Bounds on ground-state correlations in the extended Hubbard model on the two-leg ladder at n = 1

Spin-½ electrons move on an infinite one-dimensional lattice with sites A and B in each cell. Each cell's bonds, with the far end's cell offset in brackets, are of two types:
  α (legs): A–A(1), B–B(1), with t = 1, V = 1
  β (rungs): A–B, with t = 0.7, V = 0.7
Each site has three bonds.

  H = Σ_bonds [−t T_ij + V q_i q_j] + Σ_sites (U/2) q_i²,

with T_ij = Σ_σ (c†_iσ c_jσ + h.c.) and q_i = n_i − 1. Here U = 6. There is n = 1 electron per site, and e is the ground-state energy per site. What can be proved about ⟨q(A0)²⟩ and ⟨T(A0,B0)⟩ and about other local means, in any ground state averaged over the translations and point symmetries of H? Sites are named by position, so B1 is site B of cell 1.

Bounds and proved ranges are rounded outwards (lower ends down, upper ends up). Percentages and ratios come from the printed numbers.

Averaging also over spin rotations and the particle–hole symmetry changes none of the means bounded here. The state's expectation values (moments) have the given density, and obey four more kinds of constraint. Minimizing and maximizing a mean over all symmetric moments that do so is a semidefinite program, whose dual certifies the range.

Positivity: ⟨O†O⟩ ≥ 0 for every O on one bond, and for all linear combinations of the following. Operators are taken from windows: those of radius 0 to 6, counted in bonds, around the site A0 hold 1, 4, 8, 12, 16, 20 and 24 sites. The largest supplies c_i; b_i. That of radius 2 supplies S_i; {n_i, n_i²}; c_i c_i; c†_i c_j; c_i c_j; q_i c_j; S_i c_j; c†_i c_j c_j; S_i S_j; S_i c_l; q_i c_l. Here a pair i, j is a bond; l is two bonds from i; b_iσ = (2n_i,−σ − 1)c_iσ; S is the spin. Adjoints and all spin components are included. Positivity is also imposed for all O on the sites A0 B0 A1 B1. These involve 822 moments and give e ≥ −0.5834.

Energy: a ground state lies below every trial state. Uncorrelated sites, filled at random so as to minimize just the on-site terms, have energy 0. A Hartree–Fock state in a doubled cell (local spins up to 0.42, hardly any net spin) gives e ≤ −0.4489. Matrix-product states of bond dimension 16, 40 and 100 give e ≤ −0.5142, −0.5246 and −0.5283. So the moments' energy is held below −0.5283.

Stationarity: ⟨[H, O]⟩ = 0 for every number-conserving O. A search among O of low degree gave twelve independent equations with no new moments, raising the bound to −0.5822.

Stability: the state is a ground state of H − μN for some chemical potential μ, so ⟨O†[H − μN, O]⟩ ≥ 0. This is imposed for linear combinations of one-site operators from the window of radius 2. Particle–hole symmetry allows μ = 0, so they may add or remove particles. For Hermitian O it is the sum rule ⟨[O, [H, O]]⟩ ≥ 0:
  O = q(A0) gives 0.7⟨T(A0,B0)⟩ + 2⟨T(A0,A1)⟩ ≥ 0.

The table has the proved ranges as constraints are added, and then as some are weakened again.
constraints | ⟨q(A0)²⟩ | ⟨T(A0,B0)⟩ | seconds
single bonds and energy | 0.010 to 0.850 | −1.996 to 2.000 | <0.1
positivity and energy | 0.084 to 0.270 | 0.022 to 0.743 | 6
+ stationarity | 0.127 to 0.230 | 0.040 to 0.627 | 6
+ stability | 0.127 to 0.230 | 0.040 to 0.627 | 6
all four, with the mean-field ceiling −0.4489 | 0.099 to 0.291 | −0.119 to 0.771 | 7
no energy ceiling | 0.000 to 0.435 | −0.275 to 1.097 | 6
no energy ceiling and no stability | 0.000 to 1.000 | −1.250 to 1.270 | 5
For ⟨q(A0)²⟩, stationarity narrows the range by 45%. With no ceiling it is 4.2 times as wide, and there stability cuts 57% of the range. For ⟨T(A0,B0)⟩, stationarity narrows the range by 19%. With no ceiling it is 2.3 times as wide, and there stability cuts 46% of the range.

With all constraints, and P_ij = c†_i↑ c†_i↓ c_j↓ c_j↑ + h.c., the proved ranges are these, beside uncertified values.
mean | bonds apart | proved range | best trial state | mean field
⟨q(A0)²⟩ | 0 | 0.127 to 0.230 | 0.153 | 0.147
⟨T(A0,B0)⟩ | 1 | 0.040 to 0.627 | 0.331 | 0.387
⟨T(A0,A1)⟩ | 1 | 0.675 to 0.987 | 0.803 | 0.690
⟨T(A0,B2)⟩ | 3 | −0.447 to 0.116 | −0.121 | −0.082
⟨S(A0)·S(A1)⟩ | 1 | −0.399 to −0.196 | −0.331 | −0.221
⟨S(A0)·S(B0)⟩ | 1 | −0.428 to 0.144 | −0.163 | −0.190
⟨S(A0)·S(B1)⟩ | 2 | −0.199 to 0.190 | 0.119 | 0.177
⟨S(A0)·S(A2)⟩ | 2 | −0.158 to 0.196 | 0.126 | 0.177
⟨S(A0)·S(B2)⟩ | 3 | −0.408 to 0.250 | −0.119 | −0.177
⟨q(A0) q(B0)⟩ | 1 | −0.075 to 0.024 | −0.017 | −0.019
⟨q(A0) q(A1)⟩ | 1 | −0.118 to −0.044 | −0.063 | −0.060
⟨q(A0) q(A2)⟩ | 2 | −0.051 to 0.054 | −0.001 | −0.001
⟨q(A0) q(B1)⟩ | 2 | −0.040 to 0.049 | −0.0003 | −0.002
⟨P(A0,B0)⟩ | 1 | −0.036 to 0.064 | 0.014 | 0.019
⟨P(A0,A1)⟩ | 1 | 0.033 to 0.097 | 0.061 | 0.060
⟨P(A0,A2)⟩ | 2 | −0.080 to 0.076 | −0.004 | −0.001

The sign of the spin correlation is antiferromagnetic for ⟨S(A0)·S(A1)⟩, and left open for ⟨S(A0)·S(B0)⟩, ⟨S(A0)·S(B1)⟩, ⟨S(A0)·S(A2)⟩ and ⟨S(A0)·S(B2)⟩. The ranges prove, for instance, ⟨T(A0,A1)⟩ > ⟨T(A0,B0)⟩. They exclude none of the mean-field values. The energy itself is known to 10% of the 0.5283 gained over the uncorrelated sites: −0.5822 ≤ e ≤ −0.5283.